Stark shift of singlet HGeBr at 80 kV/cm

Treat singlet HGeBr as a rigid rotor with principal axes a, b and c, ignoring nuclear spin. Its calculated dipole (B3LYP/def2-TZVPPD) is 1.88 D along the a axis and 0.08 D along the b axis. With no angular momentum about the field, a state is a function of the field's direction n = (x, y, z) in the frame (a, b, c). In GHz, with its rounded rotational constants, a coupling of 0.5034 per D·kV/cm and L = −i n×∇ on the unit sphere,

H = 198.8 L_x² + 2.343 L_y² + 2.316 L_z² − 75.7x − 3.2y.

Bound its lowest eigenvalue E, and how well 80 kV/cm orients the dipole. All claims are about this model, not about experiment.

Bounds, including derived ones and any figure marked "at least", are rounded outwards (lower ones down, upper ones up), and the field term's minimum is rounded down. Gaps and percentages come from the printed bounds.

The field term alone gives E ≥ −75.7677. To use the kinetic energy, take Barta's bound E ≥ min Hψ/ψ with ψ = exp(k·n). The linear part of this local energy is (4.659k_x − 75.7)x + (201.116k_y − 3.2)y, when k_z = 0, and the rest is −198.8(n×k)_x² − 2.343(n×k)_y² − 2.316(n×k)_z². Cancelling the linear part, with k ≈ (16.2, 0.0159, 0), proves E ≥ −619, worse than before. The better choice k = (3.76, 0.015, 0) has

Hψ/ψ ≈ −58.1822x − 0.1833y − 0.0005x² + 0.2612xy − 32.7427y² − 33.1691z².

Add 33.17(x² + y² + z² − 1), which is zero, and complete the squares:

33.17(x + 0.003938y − 0.877)² + 0.4268(y + 0.05373)² + 0.0008732z² − 58.6854.

Done in exact fractions, this gives E ≥ −58.686.

From above, k = (4.03, 0.015, 0) has |⟨n⟩| = coth 2|k| − 1/(2|k|) = 0.8759316, with |k| = 4.030028, and energy (0.8759316/4.030028)(2.3295·4.03² + 100.558·0.015² − 75.7·4.03 − 3.2·0.015). Hence E ≤ −58.089.

For a convergent ladder, keep the spherical harmonics up to J, and within the rest replace the field term by its minimum, about −75.7677. That lowers H and leaves only shell J + 1 coupled; higher shells lie above 2.316(J + 2)(J + 3) − 75.7677. At J = 0 the coupled levels solve E = −75.7²/[3(−71.11 − E)] − 3.2²/[3(125.35 − E)], the rest of shell 1 lies at 125.38, and the bound is the least of all these.

J | lower | Ritz (upper) | gap/|E| | time
0 | −92 | 0 | 158% | 6 ms
1 | −85 | −41 | 76% | 5 ms
2 | −74 | −53 | 36% | 5 ms
3 | −61.8 | −57.1 | 8.1% | 5 ms
4 | −58.36 | −57.97 | 0.67% | 7 ms
5 | −58.122 | −58.098 | 0.041% | 8 ms
6 | −58.1105 | −58.1093 | 0.0021% | 9 ms
7 | −58.110035 | −58.109999 | 6.2×10⁻⁵% | 10 ms
8 | −58.110024 | −58.110022 | 3.4×10⁻⁶% | 20 ms

So the exponentials miss E by 0.99% from below and 0.036% from above, and the ladder passes them at J = 4 and J = 5. Second-order perturbation theory, −(75.7²/4.659 + 3.2²/201.116)/3 = −410, is too low by at least 350. Harmonic libration about the field, with quanta 18.73 and 20.20, gives half their sum less 75.7677, or −56.3, too high by at least 1.8. Taken alone, the dipole along a gives [−58.105, −58.104] and the dipole along b gives [−0.016975, −0.016974]; their sum is too low by at least 0.010.

E is concave in the field, and its slope against the relative field is −√(75.7² + 3.2²)⟨cos⟩, for the angle between dipole and field. At 79.2 and 80.8 kV/cm it is at least −57.4472 and −58.77333, against at most −58.11002 midway. So (−57.4472 + 58.11002)/0.01 ≤ √(75.7² + 3.2²)⟨cos⟩ ≤ (−58.11002 + 58.77333)/0.01, and for singlet HGeBr ⟨cos⟩ lies in [0.87480, 0.87546]. The last Ritz state has ⟨n⟩ = (0.876, 0.003, 0), uncertified, for a dipole along (0.999, 0.042, 0). The next eigenvalue of this H, 4.659 above E without a field, lies in [−23.06364, −23.06350] by the last row's matrices, which is 35.0463 to 35.0466 above it.

Gaps and ratios use the printed bounds unless stated. Intermediate decimals and uncertified values are each rounded from full precision. The comparisons with E use the table's best bounds, which are tighter than the worked exponentials'.